Bosons with three-body repulsion on the anisotropic triangular lattice at filling 1

Each site of the infinite anisotropic triangular lattice (parallel chains, joined by zigzag bonds) holds any number of bosons, n = b†b. A site has 2 chain bonds and 4 zigzag bonds.
H = −Σ_chain K_ij − 3 Σ_zigzag K_ij + Σ u_i, with K_ij = b_i†b_j + h.c. and u = −4n(n − 1) + (40/3)n(n − 1)(n − 2).
Bound e, the lowest energy per site at mean density ⟨n⟩ = 1.

Bounds and percentage ranges are rounded outwards (lower ends down, upper ends up), and the tail's coefficients down. Gaps and other percentages come from the printed numbers.

Anderson's bound writes H as a sum of overlapping cluster Hamiltonians h, each at least its lowest level. A chemical potential handles the density: replacing u by v = u + 10n shifts e by 10. Each h conserves N = Σ n, so small N can be diagonalized (levels at or near the minimum are rounded down, to certified floors). For the tail of large N, h is bounded by a sum of one-site floors, since ±K_ij ≤ n_i + n_j.
A chain bond has h = −K₁₂ + (1/14)(v₁ + v₂). On |1, 1⟩, |2, 0⟩ (symmetrized) it is [10/7, −2; −2, 6/7]. For N = 0…4 the lowest levels are 0, −0.286, −0.8775, −0.857, −0.065. For whole n the floor is (20/21)n³ − (22/7)n² + (40/21)n ≥ 5n − 83/7 on each end, so h ≥ 5N − 166/7, which is at least 1.2857 from N = 5 on.
A zigzag bond has 3 times the h of a chain bond.
So e ≥ −10 − 0.8775 + 2 × (−2.6325) ≥ −16.143.

For the star of bonds around a site, let h be 0.52u + 5.77n at the centre, plus the mean of 0.07u + 0.83n − K over its 2 chain neighbours, plus the mean of 0.41u + 4.99n − 6K over its 4 zigzag neighbours. For N = 0…10 the lowest levels are 0, −0.382, −1.112, −1.736, −2.193, −2.481, −2.63, −2.6575, −2.565, −2.329, −1.9, and none is below −1.204 from there to N = 16. For whole n the floor is (104/15)n³ − 22.88n² + (883/60)n ≥ 6.3n − 19.22 on the centre, (7/15)n³ − 1.54n² + (593/600)n ≥ 6.3n − 17.195 on each of 2 tips and (41/30)n³ − 4.51n² + 2.8908n ≥ 6.3n − 13.926 on each of 4 tips, so h ≥ 6.3N − 109.314, which is at least −2.214 from N = 17 on. The stars add up to H with u replaced by u + 11.59n, so e ≥ −11.59 − 2.6575 ≥ −14.248.

Trial states bound e from above. The best Gutzwiller product of one-site states that was found has probabilities P(0), P(1), … ≈ 0.297, 0.419, 0.270, 0.014, <0.001, … with |⟨b⟩| = 0.94. From its unrounded amplitudes, on-site energy −1.362 and hopping −12.27 give e ≤ −13.632. Products of clusters of 2 sites, holding 1/4 of the zigzag bonds, give −13.669. Those of 3 sites, holding 1/3 of the chain bonds and 1/3 of the zigzag bonds, give −13.689. Those of 4 sites, holding 1/4 of the chain bonds and 1/2 of the zigzag bonds, give −13.719.

In the table, a cluster's bonds first have equal weights within a class, each with its share of its ends. Then each u, n and bond gets its own weight. The chemical potential is optimized for every entry. Sectors up to the listed N are certified one by one, on symmetric states, which hold the lowest level by Perron–Frobenius. A star's rim is the bonds among its tips. Gaps from the reweighted bounds to −13.719 are relative to T = 12.3, the size of the hopping energy in the cluster product.
clusters | sites | N ≤ | states in the largest sector | e ≥ (equal) | e ≥ (reweighted) | gap | seconds
bonds | 2, 2 | 24 | 13 | −16.143 | −16.143 | 20% | 0.2
triangles | 3 | 8 | 25 | −15.003 | −15.003 | 10% | 0.1
two triangles on one bond | 4, 4 | 10 | 146 | −14.696 | −14.680 | 7.8% | 0.7
stars | 7 | 17 | 5104 | −14.249 | −14.248 | 4.3% | 4
stars with their rims | 7 | 17 | 25773 | −14.302 | −14.239 | 4.2% | 30

Once averaged over the lattice's symmetries, a state has the same ⟨n⟩, ⟨u⟩ and ⟨K⟩ throughout each class, and reweighting exploits that. The optimum of the equally weighted stars with their rims has these uncertified averages:
part | averages | its best share of the class's u or K
α: 1 site of degree 6 | ⟨n⟩ = 1.00, ⟨u⟩ = −1.47 | 0.47
β: 2 sites of degree 3 | ⟨n⟩ = 1.01, ⟨u⟩ = −1.57 | 0.12
γ: 4 sites of degree 3 | ⟨n⟩ = 0.99, ⟨u⟩ = −1.51 | 0.41
2 chain bonds α–β | ⟨K⟩ = 1.79 | 1.00
4 zigzag bonds α–γ | ⟨K⟩ = 1.81 | 0.89
4 zigzag bonds β–γ | ⟨K⟩ = 1.86 | 0.11
2 chain bonds γ–γ | ⟨K⟩ = 1.78 | <0.01
After reweighting, ⟨u⟩ = −1.49 on sites, ⟨K⟩ = 1.79 to 1.80 on chain bonds and ⟨K⟩ = 1.83 on zigzag bonds. Leaving the weights of n, of u or of the bonds unoptimized gives −14.294, −14.287 or −14.302. With all weights free, also making equivalent sites agree on every P(n) up to n = 4 gives −14.236. At the reweighted optimum (−14.239) the 7-site cluster has N = 7, and P(n) ≈ 0.292, 0.428, 0.269, 0.011, <0.001, … on a site of degree 6, against 0.296, 0.422, 0.269, 0.013, <0.001, … in the cluster product. Thus −14.236 ≤ e ≤ −13.719, and the Gutzwiller bound is too high by 0.70% to 5.0% of T.

With the hopping scaled by s, using reweighted stars:
s | e ≥ | Gutzwiller e ≤ | its largest |⟨b⟩|
1/4 | −5.213 | −5.056 | 0.83
1/2 | −8.041 | −7.707 | 0.90
3/4 | −11.095 | −10.609 | 0.92
5/4 | −17.464 | −16.734 | 0.95
3/2 | −20.723 | −19.893 | 0.95
2 | −27.334 | −26.331 | 0.96
As e is concave in s, the true hopping energy at s = 1 is at least (−27.334 + 13.719)/1 = −13.615 and at most (−13.719 + 8.041)/0.5 = −11.356.